Stacking of close-packed layers, with V₂, V₃, V₄, V₅ and V₆

An infinite stack of close-packed layers has each layer in position A, B or C, unlike the one below. Let δₖ be 1 if layers i − k and i have the same position, and 0 otherwise. The energy is the sum over i of w = V₂δ₂ + V₃δ₃ + V₄δ₄ + V₅δ₅ + V₆δ₆. Bound the least energy per layer, E₀, over all sequences, for (V₂, V₃, V₄, V₅, V₆) = (−1, 3, −1, 2, 2), (1, 2, 2, 2, −1) and (7, −2, 2, 3, 5).

Call a layer h if its two neighbours have the same position, and c otherwise. Then δ₂ = 1 after h, δ₃ = 1 after cc, δ₄ = 1 after chc, hch or hhh, δ₅ = 1 after ccch, cchh, chhc, hccc or hhcc and δ₆ = 1 after ccccc, cchcc, chcch, chchh, chhhc, hcchc, hchch, hchhh, hhchc, hhhch or hhhhh. A sequence is a walk v → v′ on 16 states, the last four symbols, and w(x) is the cost of appending x. For any function u, u(v′) − u(v) telescopes, so E₀ ≥ min [w + u(v′) − u(v)] over all steps. Any cycle's mean cost is an upper bound, and the best u reaches the minimum mean cycle.

For (−1, 3, −1, 2, 2), no step is cheaper than appending h to cchc, so E₀ ≥ −1 − 1 = −2. Howard's policy iteration chooses one step p from each state, at first the cheapest. It keeps the best cycle, reroutes the states that miss it, and solves u(v) = w − (cycle mean) + u(v′) along p. The next round takes the steps of least w + u(v′). The table gives each round's p, after rerouting, and its u.

v | w(c) | w(h) | p₁ | u₁
cccc | 5 | 1 | h | 9/5
ccch | −1 | 1 | h | 1/5
cchc | 5 | −2 | h | 4/5
cchh | 2 | −2 | h | −7/5
chcc | 5 | 1 | h | 9/5
chch | −1 | 1 | h | 11/5
chhc | 5 | −2 | h | −6/5
chhh | 2 | −2 | h | 0
hccc | 3 | 1 | h | 9/5
hcch | 1 | 1 | h | 1/5
hchc | 3 | 0 | h | 14/5
hchh | 2 | 0 | h | 3/5
hhcc | 5 | −1 | h | −1/5
hhch | 1 | −1 | h | 1/5
hhhc | 5 | 0 | h | 4/5
hhhh | 0 | 0 | c | 7/5

Round 1: repeating (hchhh) = 15R gives E₀ ≤ −3/5. Take u = u₁. Then no excess Δ = w + u(v′) − u(v) + 3/5 is negative:

v | u | Δ(c) | Δ(h)
cccc | 9/5 | 28/5 | 0
ccch | 1/5 | 1/5 | 0
cchc | 4/5 | 33/5 | 0
cchh | −7/5 | 14/5 | 0
chcc | 9/5 | 28/5 | 0
chch | 11/5 | 1/5 | 0
chhc | −6/5 | 33/5 | 0
chhh | 0 | 17/5 | 0
hccc | 9/5 | 18/5 | 0
hcch | 1/5 | 11/5 | 0
hchc | 14/5 | 13/5 | 0
hchh | 3/5 | 4/5 | 0
hhcc | −1/5 | 38/5 | 0
hhch | 1/5 | 21/5 | 0
hhhc | 4/5 | 23/5 | 0
hhhh | 7/5 | 0 | 3/5

Δ vanishes along hhhh → hhhc → hhch → hchh → chhh → hhhh, which repeats (chhhh), the polytype 15R with layers ABCBCBCACACABAB, so E₀ = (4V₂ + 3V₄ + 2V₆)/5 = −3/5. No other cycle ties. A cheapest fault, …(chhhh) h (chhhh)…, pays 3/5 on hhhh → hhhh. Now vary V₄ alone. As E₀ is concave, certificates at the crossings and limits (not shown) prove the whole table.

a ground state | E₀ | range
(ch) = 4H | (1 + 2V₄)/2 | V₄ ≤ −5/4
(chhhh) = 15R | 3V₄/5 | −5/4 ≤ V₄ ≤ 0
(chh) = 9R | V₄/3 | 0 ≤ V₄ ≤ 21/4
(cchh) = 12R | 7/4 | V₄ ≥ 21/4

For (1, 2, 2, 2, −1), no step is cheaper than appending c to chhh, so E₀ ≥ −1.

v | w(c) | w(h) | p₁ | u₁ | p₂ | u₂ | p₃ | u₃
cccc | 1 | 3 | h | 11/3 | h | 11/3 | h | 11/3
ccch | 2 | 3 | c | 4/3 | c | 4/3 | c | 4/3
cchc | 1 | 3 | c | 0 | c | 0 | c | 0
cchh | 2 | 3 | c | 5 | h | 10/3 | h | 10/3
chcc | 4 | 0 | h | −1/3 | h | −1/3 | h | −1/3
chch | 2 | 0 | h | 13/3 | c | 7/3 | h | 5/3
chhc | 4 | 3 | h | 11/3 | h | 11/3 | h | 11/3
chhh | −1 | 3 | c | 1 | c | 1 | c | 1
hccc | 2 | 3 | c | 5 | h | 11/3 | h | 11/3
hcch | 1 | 3 | c | 1/3 | c | 1/3 | c | 1/3
hchc | 2 | 2 | c | 1 | c | 1 | c | 1
hchh | 2 | 2 | c | 5 | h | 7/3 | h | 7/3
hhcc | 4 | 1 | h | 2/3 | h | 2/3 | h | 2/3
hhch | 1 | 1 | c | 4/3 | c | 4/3 | c | 4/3
hhhc | 4 | 2 | h | 8/3 | h | 8/3 | h | 8/3
hhhh | 0 | 2 | c | 2 | c | 2 | c | 2

Gaps are relative to the full range of the energy per layer, from the minimum to the maximum mean cycle, 38/15.
Round 1: repeating (chc) = 6H gives E₀ ≤ 2/3. The worst step, hchh → chhh, gives E₀ ≥ 2 + 1 − 5 = −2, a gap of 105%.
Round 2: repeating (chc) = 6H gives E₀ ≤ 2/3. The worst step, chch → hchh, gives E₀ ≥ 7/3 − 7/3 = 0, a gap of 26%.
Round 3: repeating (chc) = 6H gives E₀ ≤ 2/3. Take u = u₃. Then no excess Δ = w + u(v′) − u(v) − 2/3 is negative:

v | u | Δ(c) | Δ(h)
cccc | 11/3 | 1/3 | 0
ccch | 4/3 | 0 | 13/3
cchc | 0 | 0 | 4
cchh | 10/3 | 5/3 | 0
chcc | −1/3 | 22/3 | 0
chch | 5/3 | 2/3 | 0
chhc | 11/3 | 1/3 | 0
chhh | 1 | 0 | 10/3
hccc | 11/3 | 4/3 | 0
hcch | 1/3 | 0 | 16/3
hchc | 1 | 0 | 2
hchh | 7/3 | 8/3 | 0
hhcc | 2/3 | 19/3 | 0
hhch | 4/3 | 0 | 4/3
hhhc | 8/3 | 4/3 | 0
hhhh | 2 | 0 | 4/3

Δ vanishes along hcch → cchc → chcc → hcch, which repeats (cch), the polytype 6H with layers ABCACB, so E₀ = (V₂ + V₃ + V₄ + 3V₆)/3 = 2/3. No other cycle ties. A cheapest fault, …(cch) chhhchcch (cch)…, pays 4 on cchc → chch. Now vary V₄ alone.

a ground state | E₀ | range
(h) = 2H | V₄ | V₄ ≤ −1
(chchhh) = 6H | (2V₄ − 1)/3 | −1 ≤ V₄ ≤ 1
(cch) = 6H | V₄/3 | 1 ≤ V₄ ≤ 3
(c) = 3C | 1 | V₄ ≥ 3

For (7, −2, 2, 3, 5), no step is cheaper than appending c to hccc, so E₀ ≥ −2.

v | w(c) | w(h) | p₁ | u₁ | p₂ | u₂
cccc | 3 | 10 | c | 0 | h | 0
ccch | 2 | 10 | c | −8 | c | −36/5
cchc | 3 | 9 | c | −7 | c | −32/5
cchh | 3 | 9 | c | −9 | c | −41/5
chcc | 1 | 12 | c | −7 | c | −33/5
chch | 2 | 12 | c | −13 | c | −61/5
chhc | 1 | 9 | c | −9 | c | −42/5
chhh | 5 | 9 | c | −7 | c | −31/5
hccc | −2 | 10 | c | −5 | c | −24/5
hcch | 7 | 10 | c | −3 | c | −11/5
hchc | −2 | 14 | c | −12 | c | −57/5
hchh | 3 | 14 | c | −9 | c | −41/5
hhcc | 1 | 7 | c | −7 | c | −33/5
hhch | 7 | 7 | c | −8 | c | −36/5
hhhc | 1 | 14 | c | −9 | c | −42/5
hhhh | 0 | 14 | c | −12 | c | −56/5

Gaps are relative to the full range, 56/5.
Round 1: repeating (c) = 3C gives E₀ ≤ 3. The worst step, cccc → ccch, gives E₀ ≥ 10 − 8 = 2, a gap of 8.9%.
Round 2: repeating (hcccc) = 10H gives E₀ ≤ 14/5. Take u = u₂. Then no excess Δ = w + u(v′) − u(v) − 14/5 is negative:

v | u | Δ(c) | Δ(h)
cccc | 0 | 1/5 | 0
ccch | −36/5 | 0 | 31/5
cchc | −32/5 | 0 | 2/5
cchh | −41/5 | 0 | 41/5
chcc | −33/5 | 0 | 68/5
chch | −61/5 | 0 | 66/5
chhc | −42/5 | 0 | 37/5
chhh | −31/5 | 0 | 6/5
hccc | −24/5 | 0 | 24/5
hcch | −11/5 | 0 | 6/5
hchc | −57/5 | 0 | 52/5
hchh | −41/5 | 0 | 66/5
hhcc | −33/5 | 0 | 43/5
hhch | −36/5 | 0 | 16/5
hhhc | −42/5 | 0 | 62/5
hhhh | −56/5 | 0 | 56/5

Δ vanishes along ccch → cchc → chcc → hccc → cccc → ccch, which repeats (cccch), the polytype 10H with layers ABCABCBACB, so E₀ = (V₂ + 3V₃ + V₄ + 2V₅ + V₆)/5 = 14/5. No other cycle ties. A cheapest fault, …(cccch) ccccch (cccch)…, pays 1/5 on cccc → cccc. Now vary V₃ alone.

a ground state | E₀ | range
(c) = 3C | 5 + V₃ | V₃ ≤ −5/2
(cccch) = 10H | (20 + 3V₃)/5 | −5/2 ≤ V₃ ≤ −5/3
(cccchch) = 7H | (26 + 3V₃)/7 | −5/3 ≤ V₃ ≤ 55/9
(chh) = 9R | 19/3 | V₃ ≥ 55/9